Sturmian bounds for H₈⁷⁺ as a piece of the face-centred cubic lattice

Nuclei 1–8, each of charge 1, are fixed at (0,1,2), (1,1,1), (2,0,1), (2,1,0), (2,2,1), (3,0,0), (3,1,1) and (3,2,2), in units of 0.5/√2. An electron in ℝ³, at distances r₁, …, r₈ from them, has H = −½Δ − 1/r₁ − … − 1/r₈ in atomic units. We enclose its ground energy E.

Bounds are rounded outwards (lower ones down, upper ones up), and the ratios Mv/v up for E's lower bound and down for its upper one. Gaps and percentages of −E come from the printed bounds.

The point group is C₁, and no two sites are equivalent. The table gives the distances Rᵢⱼ, the potential of the other charges Zⱼ, and ⟨H⟩ (rounded up) in each nucleus's own 1s orbital. Distances, overlaps and matrices are shown rounded, but used unrounded.
site | to 1 | to 2 | to 3 | to 4 | to 5 | to 6 | to 7 | to 8 | Σ Zⱼ/Rᵢⱼ | 1s energy
1 | 0 | 0.5 | 0.866 | 1 | 0.866 | 1.32 | 1.12 | 1.12 | 7.85 | −5.68
2 | 0.5 | 0 | 0.5 | 0.5 | 0.5 | 0.866 | 0.707 | 0.866 | 11.7 | −6.45
3 | 0.866 | 0.5 | 0 | 0.5 | 0.707 | 0.5 | 0.5 | 0.866 | 11.7 | −6.45
4 | 1 | 0.5 | 0.5 | 0 | 0.5 | 0.5 | 0.5 | 0.866 | 12.2 | −6.48
5 | 0.866 | 0.5 | 0.707 | 0.5 | 0 | 0.866 | 0.5 | 0.5 | 11.7 | −6.45
6 | 1.32 | 0.866 | 0.5 | 0.5 | 0.866 | 0 | 0.5 | 1 | 10.1 | −6.09
7 | 1.12 | 0.707 | 0.5 | 0.5 | 0.5 | 0.5 | 0 | 0.5 | 12.3 | −6.50
8 | 1.12 | 0.866 | 0.866 | 0.866 | 0.5 | 1 | 0.5 | 0 | 9.36 | −6.03
Site 7 gives E ≤ −6.50, and merging all 8 units of charge gives E ≥ −32.

In the inner product of −½Δ + k²/2, k/rᵢ = Σₙ Pᵢₙ/n, where Pᵢₙ projects on the n² Sturmians of shell n about site i (hydrogen orbitals, all with exponent k). So H ≥ −k²/2 exactly when K = Σ ZᵢPᵢₙ/n is at most k (Birman–Schwinger). Past shell N, replacing 1/n by 1/(N+1) raises K and gives a lower bound on E, while replacing it by 0 gives an upper bound. As Σₙ Pᵢₙ = 1, either leaves a finite matrix.

For N = 1, K ≤ 4 + ½Σ ZᵢPᵢ₁, and that sum's nonzero eigenvalues are those of Mᵢⱼ = S(Rᵢⱼ)Zⱼ, with the overlap S(R) = (1+kR)e^(−kR). For a positive v, the top one lies between the least and greatest (Mv)ᵢ/vᵢ (Collatz–Wielandt). At k = 5.2, S(0.5) = 0.267, S(0.707) = 0.118, S(0.866) = 0.061, S(1) = 0.034, S(1.12) = 0.020 and S(1.32) = 0.0081. Here are M and a v:
M | 1 | 2 | 3 | 4 | 5 | 6 | 7 | 8 | v | Mv/v
1 | 1 | 0.267 | 0.061 | 0.034 | 0.061 | 0.008 | 0.020 | 0.020 | 2 | 1.931
2 | 0.267 | 1 | 0.267 | 0.267 | 0.267 | 0.061 | 0.118 | 0.061 | 4 | 2.146
3 | 0.061 | 0.267 | 1 | 0.267 | 0.118 | 0.267 | 0.267 | 0.061 | 4 | 2.198
4 | 0.034 | 0.267 | 0.267 | 1 | 0.267 | 0.267 | 0.267 | 0.061 | 4 | 2.333
5 | 0.061 | 0.267 | 0.118 | 0.267 | 1 | 0.061 | 0.267 | 0.267 | 4 | 2.198
6 | 0.008 | 0.061 | 0.267 | 0.267 | 0.061 | 1 | 0.267 | 0.034 | 3 | 2.272
7 | 0.020 | 0.118 | 0.267 | 0.267 | 0.267 | 0.267 | 1 | 0.267 | 4 | 2.332
8 | 0.020 | 0.061 | 0.061 | 0.061 | 0.267 | 0.034 | 0.267 | 1 | 3 | 2.005
So K ≤ 4 + 2.333/2 ≤ 5.2, and E ≥ −13.52.
For the upper bound, K ≥ Σ ZᵢPᵢ₁. At k = 3.4, S(0.5) = 0.493, S(0.707) = 0.308, S(0.866) = 0.208, S(1) = 0.147, S(1.12) = 0.107 and S(1.32) = 0.061. Here are M and a v:
M | 1 | 2 | 3 | 4 | 5 | 6 | 7 | 8 | v | Mv/v
1 | 1 | 0.493 | 0.208 | 0.147 | 0.208 | 0.061 | 0.107 | 0.107 | 6 | 3.408
2 | 0.493 | 1 | 0.493 | 0.493 | 0.493 | 0.208 | 0.308 | 0.208 | 11 | 3.449
3 | 0.208 | 0.493 | 1 | 0.493 | 0.308 | 0.493 | 0.493 | 0.208 | 11 | 3.544
4 | 0.147 | 0.493 | 0.493 | 1 | 0.493 | 0.493 | 0.493 | 0.208 | 12 | 3.431
5 | 0.208 | 0.493 | 0.308 | 0.493 | 1 | 0.208 | 0.493 | 0.493 | 11 | 3.518
6 | 0.061 | 0.208 | 0.493 | 0.493 | 0.208 | 1 | 0.493 | 0.147 | 9 | 3.596
7 | 0.107 | 0.308 | 0.493 | 0.493 | 0.493 | 0.493 | 1 | 0.493 | 12 | 3.431
8 | 0.107 | 0.208 | 0.208 | 0.208 | 0.493 | 0.147 | 0.493 | 1 | 8 | 3.546
So K reaches 3.408 ≥ 3.4, and E ≤ −5.78.

More shells, with k tuned, give these bounds in interval arithmetic.
N | functions | tail 8/(N+1) | lower | upper | gap/(−E) | time
1 | 8 | 4 | −13.2 | −5.9 | 65% | 30 ms
2 | 40 | 8/3 | −11.5 | −9.5 | 18% | 20 ms
3 | 112 | 2 | −11.30 | −10.88 | 3.7% | 30 ms
4 | 240 | 8/5 | −11.26 | −11.15 | 0.98% | 60 ms
6 | 728 | 8/7 | −11.246 | −11.225 | 0.19% | 0.4 s
8 | 1632 | 8/9 | −11.2420 | −11.2336 | 0.075% | 2.2 s
From N = 4 to 8 the gap falls like N^−3.7. The upper bound passes site 7's −6.50 by N = 2. An uncertified Ritz calculation in 380 Gaussians gives −11.2383.

A cut only misprices the weight beyond it. Here, uncertified, are the N = 8 trial state's weights ⟨Pᵢₙ⟩ in percent, the Gaussians' ⟨1/rᵢ⟩ = −∂E/∂Zᵢ, and the same derivative of the N = 2 lower bound.
site | n=1 | 2 | 3 | 4 | 5 | n>5 | ⟨1/rᵢ⟩ | at N=2
1 | 5.0 | 23.3 | 40.0 | 23.0 | 5.0 | 3.7 | 1.19 | 1.33
2 | 34.3 | 47.2 | 16.2 | 1.3 | 0.5 | 0.5 | 2.03 | 2.09
3 | 37.8 | 49.1 | 11.6 | 0.8 | 0.3 | 0.4 | 2.12 | 2.21
4 | 43.0 | 48.1 | 7.8 | 0.6 | 0.1 | 0.4 | 2.23 | 2.34
5 | 36.7 | 48.5 | 12.8 | 1.2 | 0.4 | 0.4 | 2.09 | 2.16
6 | 19.7 | 45.1 | 28.8 | 4.7 | 1.0 | 0.7 | 1.70 | 1.82
7 | 43.0 | 46.4 | 9.1 | 0.9 | 0.2 | 0.4 | 2.22 | 2.33
8 | 14.1 | 40.1 | 35.1 | 7.8 | 1.7 | 1.2 | 1.54 | 1.63
So ⟨−½Δ⟩ ≈ −11.24 + 1.19 + 2.03 + 2.12 + 2.23 + 2.09 + 1.70 + 2.22 + 1.54 ≈ 3.9. Cutting only some sites from 6 shells to 2 drops the lower bound from −11.25 to −11.36 for {1} (0.98% of −E), −11.29 for {8} (0.36%), −11.27 for {6} (0.18%), −11.26 for {2} (0.089%), −11.26 for {3} (0.089%), −11.26 for {4} (0.089%), −11.26 for {5} (0.089%) and −11.26 for {7} (0.089%).

Changing the charge of {2}, at N = 6:
charge | E
0.25 | [−9.814, −9.793]
0.5 | [−10.272, −10.252]
0.75 | [−10.749, −10.728]
1 | [−11.246, −11.225]
1.25 | [−11.766, −11.744]
1.5 | [−12.312, −12.287]
E is concave in it, with slope −⟨1/r₂⟩. So the chords from 1 to 0.5 and 1.25 prove 1.9 ≤ ⟨1/r₂⟩ ≤ 2.17.